Counting the bound states of a Morse-like well

(a) A particle on the line has H = −d²/dx² + V with V = e^(−4x) + 4e^(−2x) − 6e^(−x) (ħ²/2m = 1). How many levels E₀ < E₁ < … lie below the continuum? Also enclose the highest of them.
(b) As in (a), with V = 4e^(−4x) + 4e^(−2x) − 6e^(−x).
(c) As in (a), with V = 9e^(−4x) + 4e^(−2x) − 6e^(−x).

Bounds are rounded outwards (lower ones down, upper ones up). Gaps and percentages come from the rounded numbers as printed.

(a) Put y = e^(−x) > 0, so that y′ = −y and V = y⁴ + 4y² − 6y. The continuum starts at 0, which is also the min–max value of any level that doesn't exist.

The Morse potential V₀ = 4y² − 6y has levels eₙ = −(1 − n)² for n < 1, and a continuum from 0. Since
  V − V₀ = y⁴ ≥ 0
min–max gives E₁ ≥ 0. So there is at most one level.

Take ψ = φ = y e^(−8y/3), so that ψ′/φ = 8y/3 − 1. Averaging over the normalized φ², ⟨yⁿ⁺¹⟩/⟨yⁿ⟩ = 3(n + 2)/16, so ⟨y⟩ = 3/8, ⟨y²⟩ = 27/128 and ⟨y⁴⟩ = 1215/8192. Then
  kinetic = ⟨64y²/9 − 16y/3 + 1⟩ = 3/2 − 2 + 1 = 1/2
  potential = ⟨y⁴ + 4y² − 6y⟩ = 1215/8192 + 27/32 − 9/4 = −10305/8192
and E₀ ≤ 1/2 − 10305/8192 = −6209/8192 < −0.7579. That is below 0, so the count is exactly one.

For real W(x), integrating ‖ψ′ + Wψ‖² by parts gives H = A†A + U, with A = d/dx + W and U = V + W′ − W². As A†A ≥ 0, E₀ ≥ inf U, and a number lies under U if the difference can be written with no negative term. With W = by + a, U = y⁴ + (4 − b²)y² − (2ab + b + 6)y − a², and inf U is largest near a = 0.927 and b = −2.28. For W = 11/12 − 9y/4,
  W′ = 9y/4 and W² = 81y²/16 − 33y/8 + 121/144
  U = y⁴ − 17y²/16 + 3y/8 − 121/144
  U + 7/8 = y⁴ − 17y²/16 + 3y/8 + 5/144 = (y − 5/8)²(y² + 56y/45 + 4/45) + y³/180 + 13y²/960 ≥ 0
so E₀ ≥ −7/8 = −0.875.

So −0.8750 ≤ E₀ ≤ −0.7579, a gap of 15% of its binding energy. Numerically (uncertified) E₀ ≈ −0.76266. On the same scale the lower bound misses it by 15%, and the upper by 0.62%.

(b) Put y = e^(−x) > 0, so that y′ = −y and V = 4y⁴ + 4y² − 6y.

The Morse potential V₀ = 9y² − 9y has levels eₙ = −(1 − n)² for n < 1, and a continuum from 0. Since
  V − V₀ = 4y⁴ − 5y² + 3y = y(y − 2/3)²(4y + 16/3) + y²/3 + 17y/27 ≥ 0
min–max gives E₁ ≥ 0. So there is at most one level.

Take ψ = φ = y^(3/4) e^(−3y), so that ψ′/φ = 3y − 3/4. Averaging over the normalized φ², ⟨yⁿ⁺¹⟩/⟨yⁿ⟩ = (2n + 3)/12, so ⟨y⟩ = 1/4, ⟨y²⟩ = 5/48 and ⟨y⁴⟩ = 35/768. Then
  kinetic = ⟨9y² − 9y/2 + 9/16⟩ = 15/16 − 9/8 + 9/16 = 3/8
  potential = ⟨4y⁴ + 4y² − 6y⟩ = 35/192 + 5/12 − 3/2 = −173/192
and E₀ ≤ 3/8 − 173/192 = −101/192 < −0.5260. That is below 0, so the count is exactly one.

With W = ky² + by + a, U = (4 − k²)y⁴ − 2bky³ + (−2ak − b² − 2k + 4)y² − (2ab + b + 6)y − a², and inf U is largest near a = 0.718, b = −2.24 and k = −1.08. For W = −53y²/50 − 56y/25 + 18/25,
  W′ = 53y²/25 + 56y/25 and W² = 2809y⁴/2500 + 2968y³/625 + 2182y²/625 − 2016y/625 + 324/625
  U = 7191y⁴/2500 − 2968y³/625 + 1643y²/625 − 334y/625 − 324/625
  U + 139/250 = (y − 2/3)²[(7191/2500)(y − 31/188)² + 2403/376000] + 7y³/200 + y²/1000 ≥ 0
so E₀ ≥ −139/250 = −0.556.

So −0.5560 ≤ E₀ ≤ −0.5260, a gap of 5.6% of its binding energy. Numerically (uncertified) E₀ ≈ −0.53913. On the same scale the lower bound misses it by 3.1%, and the upper by 2.4%.

(c) Put y = e^(−x) > 0, so that y′ = −y and V = 9y⁴ + 4y² − 6y.

The Morse potential V₀ = 16y² − 12y has levels eₙ = −(1 − n)² for n < 1, and a continuum from 0. Since
  V − V₀ = 9y⁴ − 12y² + 6y = y(y − 2/3)²(9y + 12) + 2y/3 ≥ 0
min–max gives E₁ ≥ 0. So there is at most one level.

Take ψ = (1 + 9y/2)φ with φ = √y·e^(−9y/2), so that ψ′/φ = 81y²/4 − 9y/4 − 1/2. Averaging over the normalized φ², ⟨yⁿ⁺¹⟩/⟨yⁿ⟩ = (n + 1)/9, so ⟨y⟩ = 1/9, ⟨y²⟩ = 2/81, ⟨y³⟩ = 2/243, ⟨y⁴⟩ = 8/2187, ⟨y⁵⟩ = 40/19683 and ⟨y⁶⟩ = 80/59049. Then
  norm = ⟨81y²/4 + 9y + 1⟩ = 1/2 + 1 + 1 = 5/2
  kinetic = ⟨6561y⁴/16 − 729y³/8 − 243y²/16 + 9y/4 + 1/4⟩ = 3/2 − 3/4 − 3/8 + 1/4 + 1/4 = 7/8
  potential = ⟨729y⁶/4 + 81y⁵ + 90y⁴ − 171y³/2 − 50y² − 6y⟩ = 20/81 + 40/243 + 80/243 − 19/27 − 100/81 − 2/3 = −151/81
and E₀ ≤ (7/8 − 151/81)/(5/2) = −641/1620 < −0.3956. That is below 0, so the count is exactly one.

With W = ky² + by + a, U = (9 − k²)y⁴ − 2bky³ + (−2ak − b² − 2k + 4)y² − (2ab + b + 6)y − a², and inf U is largest near a = 0.619, b = −2.42 and k = −1.72. For W = −7y²/4 − 97y/40 + 5/8,
  W′ = 7y²/2 + 97y/40 and W² = 49y⁴/16 + 679y³/80 + 5909y²/1600 − 97y/32 + 25/64
  U = 95y⁴/16 − 679y³/80 + 6091y²/1600 − 87y/160 − 25/64
  U + 5/12 = (95/16)(y² − 679y/950 + 1/16)² + (867/56000)(y − 175/408)² + 6827y²/425600 ≥ 0
so E₀ ≥ −5/12 > −0.4167.

So −0.4167 ≤ E₀ ≤ −0.3956, a gap of 5.3% of its binding energy. Numerically (uncertified) E₀ ≈ −0.40009. On the same scale the lower bound misses it by 4.2%, and the upper by 1.1%.